A Jastrow factor for the transverse-field Ising model on a tree of seven sites

Each site has a spin ½ with Pauli matrices X, Y, Z, and a string is a product of these. Enclose the lowest eigenvalue E₀ of
  (a) H = −3Z₁Z₂ + Z₂Z₃ − 3Z₃Z₄ − 3Z₃Z₅ + Z₅Z₆ + Z₅Z₇ − 2X₁ − 2X₂ − X₃ − X₄ − 2X₅ − 2X₆ − 2X₇
  (b) H = 2Z₁Z₂ + Z₂Z₃ + 2Z₃Z₄ − Z₃Z₅ + Z₅Z₆ + Z₅Z₇ − 3X₁ − 4X₂ − 4X₃ − 2X₄ − 4X₅ − 3X₆ − 3X₇

Bounds are rounded outwards (lower ones down, upper ones up). Percentages come from the rounded numbers as printed.

(a) Call a bond broken if its ZZ term is positive, and let ψ be the product of a factor x for each broken bond. No off-diagonal element of H is positive, so the least value of Hψ/ψ is a lower bound (Barta). Flipping a spin multiplies ψ by x for each of its bonds that breaks, and by 1/x for each that heals. Divide the size of each ZZ coupling into shares for its first and second site. Then Hψ/ψ is a sum over sites of a field term, the coefficient of X times those factors, and a bond term, the shares of the broken bonds minus those of the others. Each site can be minimized separately. Take
bond | x | shares of its two sites
1–2 | 1/2 | 3/2, 3/2
2–3 | 4/5 | 1/2, 1/2
3–4 | 2/5 | 2, 1
3–5 | 1/2 | 1/2, 5/2
5–6 | 3/4 | 1/2, 1/2
5–7 | 3/4 | 1/4, 3/4
Each line names a site's bonds, and gives its field term plus its bond term for every pattern, in binary order with 1 for broken (00, 01, 10, 11 for two bonds):
  site 1 (1–2), x = (1/2), shares (3/2): −1 − 3/2, −4 + 3/2; least −5/2
  site 2 (1–2, 2–3), x = (1/2, 4/5), shares (3/2, 1/2): −4/5 − 2, −5/4 − 1, −16/5 + 1, −5 + 2; least −3
  site 3 (2–3, 3–4, 3–5), x = (4/5, 2/5, 1/2), shares (1/2, 2, 1/2): −4/25 − 3, −16/25 − 2, −1 + 1, −4 + 2, −1/4 − 2, −1 − 1, −25/16 + 2, −25/4 + 3; least −13/4
  site 4 (3–4), x = (2/5), shares (1): −2/5 − 1, −5/2 + 1; least −3/2
  site 5 (3–5, 5–6, 5–7), x = (1/2, 3/4, 3/4), shares (5/2, 1/2, 1/4): −9/16 − 13/4, −1 − 11/4, −1 − 9/4, −16/9 − 7/4, −9/4 + 7/4, −4 + 9/4, −4 + 11/4, −64/9 + 13/4; least −139/36
  site 6 (5–6), x = (3/4), shares (1/2): −3/2 − 1/2, −8/3 + 1/2; least −13/6
  site 7 (5–7), x = (3/4), shares (3/4): −3/2 − 3/4, −8/3 + 3/4; least −9/4
So E₀ ≥ −5/2 − 3 − 13/4 − 3/2 − 139/36 − 13/6 − 9/4 = −667/36 ≥ −18.5278.

For an upper bound, take these blocks side by side (unnormalized, with Z = 1 on ↑):
  3|↑↑⟩ + |↑↓⟩ + |↓↑⟩ + |↓↓⟩ on sites 1 and 2, with ⟨X₁⟩ = ⟨X₂⟩ = ⟨Z₂⟩ = ⟨Z₁Z₂⟩ = 2/3
  |↑↓⟩ + |↓↑⟩ + 7|↓↓⟩ on sites 3 and 4, with ⟨X₃⟩ = ⟨X₄⟩ = 14/51, ⟨Z₃⟩ = −49/51, ⟨Z₃Z₄⟩ = 47/51
  |↑↑⟩ + |↑↓⟩ + 5|↓↑⟩ + 3|↓↓⟩ on sites 5 and 6, with ⟨X₅⟩ = 4/9, ⟨Z₅⟩ = −8/9, ⟨X₆⟩ = 8/9, ⟨Z₅Z₆⟩ = −4/9
  3|↑⟩ + 2|↓⟩ on site 7, with ⟨X₇⟩ = 12/13, ⟨Z₇⟩ = 5/13
A term's mean is the product of its parts' means in the blocks. This gives ⟨H⟩ = −3·(2/3) + (2/3)·(−49/51) − 3·(47/51) − 3·(−49/51)·(−8/9) − 4/9 + (−8/9)·(5/13) − 2·(2/3) − 2·(2/3) − 14/51 − 14/51 − 2·(4/9) − 2·(8/9) − 2·(12/13) ≤ −16.4821.

Hence −18.5278 ≤ E₀ ≤ −16.4821, a gap of 12% of the trial energy's depth below the spectrum's mean (at 0). Numerically (uncertified) E₀ ≈ −16.7217, so the lower bound has 88% of the slack.

(b) Take
bond | x | shares of its two sites
1–2 | 3/4 | 3/4, 5/4
2–3 | 7/8 | 1/2, 1/2
3–4 | 3/4 | 3/2, 1/2
3–5 | 7/8 | 1/4, 3/4
5–6 | 6/7 | 1/2, 1/2
5–7 | 6/7 | 1/2, 1/2
The site terms are
  site 1 (1–2), x = (3/4), shares (3/4): −9/4 − 3/4, −4 + 3/4; least −13/4
  site 2 (1–2, 2–3), x = (3/4, 7/8), shares (5/4, 1/2): −21/8 − 7/4, −24/7 − 3/4, −14/3 + 3/4, −128/21 + 7/4; least −35/8
  site 3 (2–3, 3–4, 3–5), x = (7/8, 3/4, 7/8), shares (1/2, 3/2, 1/4): −147/64 − 9/4, −3 − 7/4, −49/12 + 3/4, −16/3 + 5/4, −3 − 5/4, −192/49 − 3/4, −16/3 + 7/4, −1024/147 + 9/4; least −19/4
  site 4 (3–4), x = (3/4), shares (1/2): −3/2 − 1/2, −8/3 + 1/2; least −13/6
  site 5 (3–5, 5–6, 5–7), x = (7/8, 6/7, 6/7), shares (3/4, 1/2, 1/2): −18/7 − 7/4, −7/2 − 3/4, −7/2 − 3/4, −343/72 + 1/4, −1152/343 − 1/4, −32/7 + 3/4, −32/7 + 3/4, −56/9 + 7/4; least −325/72
  sites 6 (5–6) and 7 (5–7), x = (6/7), shares (1/2): −18/7 − 1/2, −7/2 + 1/2; least −43/14
So E₀ ≥ −13/4 − 35/8 − 19/4 − 13/6 − 325/72 − 43/14 − 43/14 = −3175/126 ≥ −25.1985.

For an upper bound, take these blocks side by side:
  3|↑↑⟩ + 4|↑↓⟩ + 4|↓↑⟩ + 3|↓↓⟩ on sites 1 and 2, with ⟨X₁⟩ = ⟨X₂⟩ = 24/25, ⟨Z₂⟩ = 0, ⟨Z₁Z₂⟩ = −7/25
  2|↑↑⟩ + 3|↑↓⟩ + 3|↓↑⟩ + 2|↓↓⟩ on sites 3 and 4, with ⟨X₃⟩ = ⟨X₄⟩ = 12/13, ⟨Z₃⟩ = 0, ⟨Z₃Z₄⟩ = −5/13
  5|↑↑↑⟩ + 6|↑↑↓⟩ + 6|↑↓↑⟩ + 7|↑↓↓⟩ + 7|↓↑↑⟩ + 6|↓↑↓⟩ + 6|↓↓↑⟩ + 5|↓↓↓⟩ on sites 5, 6 and 7, with ⟨X₅⟩ = 71/73, ⟨Z₅⟩ = 0, ⟨X₆⟩ = ⟨X₇⟩ = 72/73, ⟨Z₅Z₆⟩ = ⟨Z₅Z₇⟩ = −12/73
This gives ⟨H⟩ = 2·(−7/25) + 2·(−5/13) − 12/73 − 12/73 − 3·(24/25) − 4·(24/25) − 4·(12/13) − 2·(12/13) − 4·(71/73) − 3·(72/73) − 3·(72/73) ≤ −23.7246.

Hence −25.1985 ≤ E₀ ≤ −23.7246, a gap of 6.2% of the trial energy's depth below the spectrum's mean (at 0). Numerically E₀ ≈ −23.8853, so the lower bound has 89% of the slack.